An infinite chain with unequal bonds of GaAs, with a cell of 10.2 bohr and model ions

The chain runs along x with period a = 10.2 bohr, and each cell holds Ga at (0, 0, 0) and As at (0.4, 0, 0), given as (x/a, y, z) with y and z in bohr. The atoms are clamped model ions, with Z = 3, r_c = 1 for Ga, and Z = 5, r_c = 0.9 for As. They repel as point charges, and attract an electron by −Z[erf(2r/r_c + 2) + erf(2r/r_c − 2)]/2r. Electrons, N = 8 per cell, move in all of three-dimensional space with kinetic energy p²/2 and repulsion 1/r (atomic units). Bound the ground-state energy per cell, e, in the limit of long periodic supercells. Then do the same for a second geometry (zigzag chain), with N = 8. That chain runs along x with period a = 7.7 bohr, and each cell holds Ga at (0, 1.15, 0) and As at (1/2, −1.15, 0), given as (x/a, y, z) with y and z in bohr.

Bounds are rounded outwards (lower ones down, upper ones up). Gaps, percentages and bounds on energy differences come from the printed numbers.

From below. Replace the repulsion by erf(r/s)/r with s = 1.9, which is smaller and has a positive Fourier transform. Its energy then lies above its tangent at any reference charge (Onsager). Neutralize each ion by Gaussian clouds ∝ exp(−r²/w²), with the charges Ga 3 (w = 2.4); As 5 (w = 1.8). The electrons become independent, and a cloud of charge q adds q erf(r/√(w² + s²))/r to its ion's potential, which makes it short-ranged:

r | 0.6 | 1 | 2 | 4 | 5
Ga | 0.45 | −0.43 | −0.53 | −0.048 | −0.013
As | 0.68 | −1.1 | −0.70 | −0.038 | −0.0069

The constants per cell are −N/(s√π) = −2.376 for the electrons' self-energy, −5.746 for the clouds', and 0.419 from the leftover repulsions Σqq′ erfc(d/√(w² + w′² + s²))/d between sites at distance d. They come from these pairs, at unrounded d:

pair | d | number per cell | energy
Ga–As | 4.080 | 1 | 0.383
Ga–As | 6.120 | 1 | 0.036
others | – | – | 0.0002

Neumann walls can only lower the levels, so cut space at a centred tube of cross-section 11 × 11. Outside it the potential exceeds −0.0088, so nothing there lies below the Fermi level, −0.146. Each screened ion's potential is negative from the walls on, so adding its mirror images lowers the potential inside and makes it periodic. Those bands are certified with 3370 cosine and plane waves, where a Schur complement for the others costs 0.0019, and on 13 k-points, where concavity in k costs 0.0022. With both allowances they sum to at least −2.301, and the occupied ones, with all but the farthest waves' part of that complement, are:

band | parity | near k = 0 | sampled range | electrons | energy
1 | even in y, even in z | −0.563 | −0.563 to −0.561 | 2 | −1.125
2 | even in y, even in z | −0.268 | −0.304 to −0.268 | 2 | −0.574
3 | even in y, even in z | −0.157 | −0.157 to −0.055 | 0.62 | −0.093
4 | even in y, odd in z | −0.152 | −0.152 to −0.145 | 1.69 | −0.253
5 | odd in y, even in z | −0.152 | −0.152 to −0.145 | 1.69 | −0.253
The energies total −2.298. Concavity, the farthest waves and rounding take off another 0.003.

From above. Take Bloch orbitals that vanish on the walls (2865 waves, periodic parts frozen around each of 5 k-points). Confining the electric field to the tube can only raise its energy (Thomson), which bounds the electrostatics by an Ewald sum over mirror images, whose cores only repel. The freezing damps exchange at separation r by no more than a factor 1 − (r/28)², and what lies beyond is negative and dropped.

trial state | kinetic | ions and Hartree ≤ | exchange ≤ | e ≤ | time
unpolarized | 2.795 | −8.951 | −1.865 | −8.02 | 4 s

The lower bound depends on the clouds as follows, each with its own s. The sums list the three constants in the order above, and gaps are relative to the trial state's exchange energy.

clouds | s | constants + bands | e ≥ | gap to −8.02, over 1.865 | time
points (w = 0) | 2.6 | −1.736 − 7.378 + 0.099 − 1.895 | −10.91 | 155% | 9 s
Ga 3 (w = 2.4); As 5 (w = 1.8) | 1.9 | −2.376 − 5.746 + 0.419 − 2.301 | −10.01 | 107% | 11 s
Ga 1.6 (w = 1.9) + 1.4 (w = 3); As 5 (w = 1.8) | 1.9 | −2.376 − 5.745 + 0.443 − 2.327 | −10.01 | 107% | 12 s

At fixed clouds, s trades two losses, measured here in the best trial state: the dropped repulsion erfc(r/s)/r, mirror images included, and the energy of the density's fluctuations about its mean.

s | dropped repulsion | fluctuations | constants + bands | e ≥
0.85 | 0.175 | 3.59 | −5.310 − 6.707 + 0.250 − 0.543 | −12.31
1.3 | 0.409 | 1.91 | −3.472 − 6.332 + 0.305 − 1.026 | −10.53
1.9 | 0.849 | 1.01 | −2.376 − 5.746 + 0.419 − 2.301 | −10.01
2.4 | 1.29 | 0.668 | −1.881 − 5.253 + 0.549 − 3.685 | −10.27
2.8 | 1.67 | 0.503 | −1.612 − 4.881 + 0.674 − 4.839 | −10.66

The walls can also be moved in. The spreads are the electrons' uncertified rms y and z.

tube | potential outside ≥ | e ≥ (Neumann) | spread | e ≤ (Dirichlet) | spread
7 × 7 | −0.18 | −10.34 | 1.50, 1.50 | −7.56 | 1.21, 1.21
9 × 9 | −0.042 | −10.06 | 1.49, 1.49 | −7.93 | 1.38, 1.38
11 × 11 | −0.0088 | −10.01 | 1.46, 1.46 | −8.02 | 1.45, 1.45

So −10.01 ≤ e ≤ −8.02, a gap of 0.249 per electron. Per cell it is 107% of the trial exchange energy and 25% of the upper bound's size. Narrowing the tube to 7 × 7 costs 0.33 below and 0.46 above. At s = 1.9 the two losses make up 42.7% and 50.8% of the gap, and the band sum's allowances 0.2%, which leaves 6.3% for the rest.

The second chain. With s = 1.8 and the clouds Ga 1.6 (w = 2.2) + 1.4 (w = 2.7); As 2.8 (w = 1.8) + 2.2 (w = 1.7), the pair terms include 0.473 from 2 Ga–As at 4.485, 0.007 from 1 Ga–Ga at 7.700 and 0.001 from 1 As–As at 7.700. In a tube of 14 × 11, the floor outside is −0.0079 and the bands fill to −0.0991:

band | parity | near k = 0 | sampled range | electrons | energy
1 | even in z | −0.525 | −0.525 to −0.501 | 2 | −1.028
2 | even in z | −0.222 | −0.328 to −0.222 | 2 | −0.558
3 | even in z | −0.176 | −0.176 to −0.137 | 2 | −0.321
4 | odd in z | −0.136 | −0.136 to −0.099 | 2 | −0.239
The energies total −2.146. Concavity, the farthest waves and rounding take off another 0.003.

trial state | kinetic | ions and Hartree ≤ | exchange ≤ | e ≤ | time
unpolarized | 2.824 | −8.986 | −1.967 | −8.12 | 3 s

clouds | s | constants + bands | e ≥ | gap to −8.12, over 1.967 | time
points (w = 0) | 2.6 | −1.736 − 7.378 + 0.099 − 1.989 | −11.01 | 147% | 6 s
Ga 3 (w = 2.4); As 5 (w = 1.8) | 1.8 | −2.508 − 5.846 + 0.474 − 2.204 | −10.09 | 100% | 7 s
Ga 1.6 (w = 2.2) + 1.4 (w = 2.7); As 2.8 (w = 1.8) + 2.2 (w = 1.7) | 1.8 | −2.508 − 5.907 + 0.481 − 2.149 | −10.09 | 100% | 7 s

s | dropped repulsion | fluctuations | constants + bands | e ≥
0.81 | 0.168 | 3.75 | −5.572 − 6.840 + 0.287 − 0.514 | −12.64
1.3 | 0.434 | 1.82 | −3.472 − 6.415 + 0.362 − 1.037 | −10.57
1.8 | 0.822 | 1.04 | −2.508 − 5.907 + 0.481 − 2.149 | −10.09
2.2 | 1.19 | 0.715 | −2.052 − 5.495 + 0.608 − 3.279 | −10.22
2.7 | 1.71 | 0.479 | −1.672 − 5.005 + 0.806 − 4.806 | −10.68

tube | potential outside ≥ | e ≥ (Neumann) | spread | e ≤ (Dirichlet) | spread
10 × 7 | −0.16 | −10.29 | some at the floor | −7.82 | 1.75, 1.22
12 × 9 | −0.038 | −10.12 | 1.74, 1.53 | −8.07 | 1.74, 1.41
14 × 11 | −0.0079 | −10.09 | 1.71, 1.52 | −8.12 | 1.77, 1.49

So −10.09 ≤ e ≤ −8.12, a gap of 0.246 per electron. Per formula unit, the second energy minus the first lies between −2.07 and 1.89, though the upper bounds alone differ by −0.10.